Sharing the field among bonds: the XYZ model in a field on a graph of five sites and seven bonds

Each site has a spin ½ with Pauli matrices X, Y, Z, and a string is a product of these. Enclose the lowest eigenvalue E₀ of
  (a) H = −7X₁X₂ − Y₁Y₂ + Z₁Z₂ − 7X₁X₃ − Y₁Y₃ + Z₁Z₃ − 7X₂X₃ − Y₂Y₃ + Z₂Z₃ − 7X₂X₄ − Y₂Y₄ + Z₂Z₄ − 7X₂X₅ − Y₂Y₅ + Z₂Z₅ − 7X₃X₄ − Y₃Y₄ + Z₃Z₄ − 7X₃X₅ − Y₃Y₅ + Z₃Z₅ − 8Z₁ − 16Z₂ − 16Z₃ − 8Z₄ − 8Z₅
  (b) H = −3X₁X₂ + Y₁Y₂ + 2Z₁Z₂ − 3X₁X₃ + Y₁Y₃ + 2Z₁Z₃ − 5X₂X₃ + Y₂Y₃ − 3X₂X₄ + Y₂Y₄ + 2Z₂Z₄ − 3X₂X₅ + Y₂Y₅ + 2Z₂Z₅ − 3X₃X₄ + Y₃Y₄ + 2Z₃Z₄ − 3X₃X₅ + Y₃Y₅ + 2Z₃Z₅ − 6Z₁ − 8Z₂ − 8Z₃ − 6Z₄ − 6Z₅
  (c) H = −17X₁X₂ − Y₁Y₂ + Z₁Z₂ − 17X₁X₃ − Y₁Y₃ + Z₁Z₃ − 18X₂X₃ − 2Y₂Y₃ − 17X₂X₄ − Y₂Y₄ + Z₂Z₄ − 17X₂X₅ − Y₂Y₅ + Z₂Z₅ − 17X₃X₄ − Y₃Y₄ + Z₃Z₄ − 17X₃X₅ − Y₃Y₅ + Z₃Z₅ − 12Z₁ − 24Z₂ − 24Z₃ − 12Z₄ − 12Z₅
  (d) H = −10X₁X₂ − 5Y₁Y₂ − Z₁Z₂ − 9X₁X₃ − 4Y₁Y₃ − 9X₂X₃ − 4Y₂Y₃ − 10X₂X₄ − 5Y₂Y₄ − Z₂Z₄ − 10X₂X₅ − 5Y₂Y₅ − Z₂Z₅ − 9X₃X₄ − 4Y₃Y₄ − 9X₃X₅ − 4Y₃Y₅ − 12Z₁ − 24Z₂ − 24Z₃ − 12Z₄ − 12Z₅

Bounds are rounded outwards (lower ones down, upper ones up). Percentages come from the rounded numbers as printed.

(a) Giving each term its own lowest eigenvalue, E₀ ≥ −119. On one bond, ZZ = q = ±1 is conserved, so YY = −qXX and the second Z is q times the first. That leaves two anticommuting strings, so xXX + yYY + zZZ with fields −b and −b′ has the lowest level qz − √((x − qy)² + (b + qb′)²), listed below for q = 1 and then −1. Each site's field may be divided among its bonds so as to raise the total. Split H into the left sides of
  −7X₁X₂ − Y₁Y₂ + Z₁Z₂ − 4Z₁ − 4Z₂ ≥ min(1 − √(6² + 8²), −1 − √(8² + 0²)) = −9
  −7X₁X₃ − Y₁Y₃ + Z₁Z₃ − 4Z₁ − 4Z₃ ≥ −9
  −7X₂X₃ − Y₂Y₃ + Z₂Z₃ − 4Z₂ − 4Z₃ ≥ −9
  −7X₂X₄ − Y₂Y₄ + Z₂Z₄ − 4Z₂ − 4Z₄ ≥ −9
  −7X₂X₅ − Y₂Y₅ + Z₂Z₅ − 4Z₂ − 4Z₅ ≥ −9
  −7X₃X₄ − Y₃Y₄ + Z₃Z₄ − 4Z₃ − 4Z₄ ≥ −9
  −7X₃X₅ − Y₃Y₅ + Z₃Z₅ − 4Z₃ − 4Z₅ ≥ −9
So E₀ ≥ −63.

Both values of q tie on every bond, as these fields are tuned to make a product state exact. With ⟨Z⟩ = 1/2 and ⟨X⟩ = √3/2 on every site, ⟨H⟩ = −49·(3/4) + 7·(1/4) − 56·(1/2) = −63. The bounds meet, so E₀ = −63.

(b) Term by term, E₀ ≥ −76. Split H into the left sides of
  −3X₁X₂ + Y₁Y₂ + 2Z₁Z₂ − 3Z₁ − 2Z₂ ≥ min(2 − √(4² + 5²), −2 − √(2² + 1²)) = 2 − √41
  −3X₁X₃ + Y₁Y₃ + 2Z₁Z₃ − 3Z₁ − 2Z₃ ≥ 2 − √41
  −5X₂X₃ + Y₂Y₃ − 2Z₂ − 2Z₃ ≥ min(−√(6² + 4²), −√(4² + 0²)) = −2√13
  −3X₂X₄ + Y₂Y₄ + 2Z₂Z₄ − 2Z₂ − 3Z₄ ≥ 2 − √41
  −3X₂X₅ + Y₂Y₅ + 2Z₂Z₅ − 2Z₂ − 3Z₅ ≥ 2 − √41
  −3X₃X₄ + Y₃Y₄ + 2Z₃Z₄ − 2Z₃ − 3Z₄ ≥ 2 − √41
  −3X₃X₅ + Y₃Y₅ + 2Z₃Z₅ − 2Z₃ − 3Z₅ ≥ 2 − √41
So E₀ ≥ 12 − 2√13 − 6√41 ≥ −33.6299.

For an upper bound, take these blocks side by side (unnormalized, with Z = 1 on ↑):
  2|↑⟩ − |↓⟩ on site 1, with ⟨X₁⟩ = −4/5, ⟨Y₁⟩ = 0, ⟨Z₁⟩ = 3/5
  6|↑↑⟩ − 4|↑↓⟩ − 4|↓↑⟩ + 3|↓↓⟩ on sites 2 and 3, with ⟨X₂⟩ = ⟨X₃⟩ = −72/77, ⟨Y₂⟩ = ⟨Y₃⟩ = 0, ⟨Z₂⟩ = ⟨Z₃⟩ = 27/77, ⟨X₂X₃⟩ = 68/77, ⟨Y₂Y₃⟩ = −4/77
  2|↑⟩ − |↓⟩ on site 4, with ⟨X₄⟩ = −4/5, ⟨Y₄⟩ = 0, ⟨Z₄⟩ = 3/5
  2|↑⟩ − |↓⟩ on site 5, with ⟨X₅⟩ = −4/5, ⟨Y₅⟩ = 0, ⟨Z₅⟩ = 3/5
A term's mean is the product of its parts' means in the blocks. This gives ⟨H⟩ = −3·(−4/5)·(−72/77) + 2·(3/5)·(27/77) − 3·(−4/5)·(−72/77) + 2·(3/5)·(27/77) − 5·(68/77) − 4/77 − 3·(−72/77)·(−4/5) + 2·(27/77)·(3/5) − 3·(−72/77)·(−4/5) + 2·(27/77)·(3/5) − 3·(−72/77)·(−4/5) + 2·(27/77)·(3/5) − 3·(−72/77)·(−4/5) + 2·(27/77)·(3/5) − 6·(3/5) − 8·(27/77) − 8·(27/77) − 6·(3/5) − 6·(3/5) = −350/11 ≤ −31.8181.

Hence −33.6299 ≤ E₀ ≤ −31.8181, a gap of 5.7% of the trial energy's depth below the spectrum's mean (at 0). Numerically (uncertified) E₀ ≈ −32.3148, so the lower bound has 73% of the slack.

(c) Term by term, E₀ ≥ −218. Split H into the left sides of
  −17X₁X₂ − Y₁Y₂ + Z₁Z₂ − 6Z₁ − 6Z₂ ≥ min(1 − √(16² + 12²), −1 − √(18² + 0²)) = −19
  −17X₁X₃ − Y₁Y₃ + Z₁Z₃ − 6Z₁ − 6Z₃ ≥ −19
  −18X₂X₃ − 2Y₂Y₃ − 6Z₂ − 6Z₃ ≥ min(−√(16² + 12²), −√(20² + 0²)) = −20
  −17X₂X₄ − Y₂Y₄ + Z₂Z₄ − 6Z₂ − 6Z₄ ≥ −19
  −17X₂X₅ − Y₂Y₅ + Z₂Z₅ − 6Z₂ − 6Z₅ ≥ −19
  −17X₃X₄ − Y₃Y₄ + Z₃Z₄ − 6Z₃ − 6Z₄ ≥ −19
  −17X₃X₅ − Y₃Y₅ + Z₃Z₅ − 6Z₃ − 6Z₅ ≥ −19
So E₀ ≥ −134.

With ⟨Z⟩ = 1/3 and ⟨X⟩ = 2√2/3 on every site, ⟨H⟩ = −120·(8/9) + 6·(1/9) − 84·(1/3) = −134. The bounds meet, so E₀ = −134.

(d) Term by term, E₀ ≥ −184. Split H into the left sides of
  −10X₁X₂ − 5Y₁Y₂ − Z₁Z₂ − 6Z₁ − 6Z₂ ≥ min(−1 − √(5² + 12²), 1 − √(15² + 0²)) = −14
  −9X₁X₃ − 4Y₁Y₃ − 6Z₁ − 6Z₃ ≥ min(−√(5² + 12²), −√(13² + 0²)) = −13
  −9X₂X₃ − 4Y₂Y₃ − 6Z₂ − 6Z₃ ≥ −13
  −10X₂X₄ − 5Y₂Y₄ − Z₂Z₄ − 6Z₂ − 6Z₄ ≥ −14
  −10X₂X₅ − 5Y₂Y₅ − Z₂Z₅ − 6Z₂ − 6Z₅ ≥ −14
  −9X₃X₄ − 4Y₃Y₄ − 6Z₃ − 6Z₄ ≥ −13
  −9X₃X₅ − 4Y₃Y₅ − 6Z₃ − 6Z₅ ≥ −13
So E₀ ≥ −94.

With ⟨Z⟩ = 2/3 and ⟨X⟩ = √5/3 on every site, ⟨H⟩ = −66·(5/9) − 3·(4/9) − 84·(2/3) = −94. The bounds meet, so E₀ = −94.